The ground-state spin of Fe₇ as a sulfide-bridged trigonal prism with one end capped

All 7 sites are Fe³⁺ (s = 5/2). H = Σ J Sᵢ·Sⱼ over 12 bonds (model values, cm⁻¹):
J = 300 on 1–2, 1–3, 1–4, 2–5, 3–6, 4–7
J = 250 on 2–3, 2–4, 3–4, 5–6, 5–7, 6–7
Without diagonalizing, which total spin from 1/2 to 35/2 has the least energy E(S)? M is the total Sᶻ.

Bounds are rounded outwards (lower ones down, upper ones up). Differences and the percentage come from the printed bounds.

Lieb–Mattis fails on the loop 1–2–3–1, with its 3 antiferromagnetic bonds. A best collinear state turns 3, 4, 5 down and frustrates 1–2, 3–4, 6–7, for an energy −20625 + 2×5000 = −10625 and |M| = 5/2.

S(A) sums the spins on the sites A, and a ⊗ b → c gives the sizes of two spins and of their sum. In a coupled state Sᵢ acts as gᵢS(A) (projection theorem), with g = 1 at first. Joining A to B adds the energy K times the product S(A)·S(B), where K = Σ J gᵢgⱼ over the bonds between them:
  Align S(1,7) to 5: g = 1/2.
  Align S(3,5) to 5: g = 1/2.
  S₂ with S(3,5), 5/2 ⊗ 5 → 5/2: product (8.75 − 8.75 − 30)/2 = −15, K = 250×(1/2) + 300×(1/2) = 275, energy −4125; g scales by (8.75 − 15)/8.75 = −5/7 and 12/7.
  S(2,3,5) with S₆, 5/2 ⊗ 5/2 → 1: product (2 − 8.75 − 8.75)/2 = −7.75, K = 300×(6/7) + 250×(6/7) = 3300/7, energy −25575/7; g scales by 1/2 and 1/2.
  S(1,7) with S₄, 5 ⊗ 5/2 → 5/2: product (8.75 − 30 − 8.75)/2 = −15, K = 2×300×(1/2) = 300, energy −4500; g scales by (30 − 15)/8.75 = 12/7 and −5/7.
  S(1,4,7) with S(2,3,5,6), 5/2 ⊗ 1 → 3/2: product (3.75 − 8.75 − 2)/2 = −3.5, K = 300×(−5/14)×(6/7) + 300×(3/7)×(6/7) + 250×(−5/7)×(−5/14) + 250×(−5/7)×(3/7) + 250×(3/7)×(6/7) + 250×(1/2)×(6/7) = 10025/49, energy −10025/14.
So min E ≤ −4125 − 25575/7 − 4500 − 10025/14 < −12994, with S = 3/2. A matrix-product state certifies E(1/2) ≤ −13530. Any sector with a lower bound above that is out.

Split H − 1275M into solvable pieces, whose minima add up to a lower bound. M′ is a piece's own M:
  250 S₂·S₅ − 350M′ is least at 5/2 ⊗ 5/2 → 1: 250×(−7.75) − 350×1 = −2287.5; likewise S₃·S₆ and S₄·S₇
  50 S₂·S(1,5) − 175M′ is least at 5/2 ⊗ 5 → 5/2: 50×(−15) − 175×(5/2) = −1187.5; likewise S₃·S(1,6) and S₄·S(1,7)
  125 S(5,6,7)² − 750M′ is least at spin 5/2: 125×8.75 − 750×(5/2) = −781.25
  125 S(1,2,3,4)² − 750M′ is least at spin 2: 125×6 − 750×2 = −750
Bonds in several pieces get their full J: 250 + 50 = 300 on 1–2, 2–5 (and bonds equivalent by symmetry). The pieces' fields total 750 + 3×175 = 1275 on 1; 750 + 350 + 175 = 1275 on 2…7. Subtract the squares' s(s+1) terms, 7656.25. The sum is −3×2287.5 − 3×1187.5 − 781.25 − 750 − 7656.25 = −19612.5, so at M = S, E(S) ≥ −19612.5 + 1275S. That reaches −13530 at S ≈ 4.77, and excludes S ≥ 11/2.

A moment bound minimizes ⟨H⟩ requiring only ⟨O†O⟩ ≥ 0 for spin polynomials O of a given degree (at degree 3, scalars and vectors on connected sites), and that S² acts as S(S+1) in the moments used. Optimality adds two facts about a sector's lowest state: ⟨[H, Sᵢ·Sⱼ×Sₖ]⟩ = 0, and ⟨[O, [H, O]]⟩ ≥ 0 for O = Σ c Sᵢ·Sⱼ. Certified bounds on E(S) (costs are for S = 1/2), with a dash where one wasn't run:
S | multiplets | degree 1 (6 moments, <0.1 s) ≥ | degree 2 (56, <0.1 s) ≥ | + optimality (56, <0.1 s) ≥ | + degree 3 (286, 0.3 s) ≥ | trial ≤
1/2 | 1050 | −15652 | −13872 | −13817 | −13620 | −13530
3/2 | 1974 | −15559 | −13804 | −13747 | −13568 | −13473
5/2 | 2666 | −15226 | −13476 | – | – | –
7/2 | 3060 | −14660 | −12836 | – | – | –
9/2 | 3150 | −13864 | −11957 | – | – | –
The spins not listed are already excluded.

Degree 1 removes none; degree 2 removes S = 5/2, 7/2 and 9/2; optimality removes none; degree 3 removes none. E(1/2) is enclosed to 90 cm⁻¹ (0.67% of 13530). The bounds don't decide between S = 1/2 and 3/2. The trial energy for S = 3/2 is 57 cm⁻¹ above that for 1/2, and E(3/2) is enclosed to 95. The collinear 5/2 is ruled out.

Uncertified, symmetrized ⟨Sᵢ·Sⱼ⟩ at S = 1/2 in the last relaxation (trial state in brackets), for one bond of each symmetry class: −2.97 (−2.92) on 1–2, −2.18 (−2.22) on 2–3, −7.34 (−7.23) on 2–5, −3.62 (−3.63) on 5–6.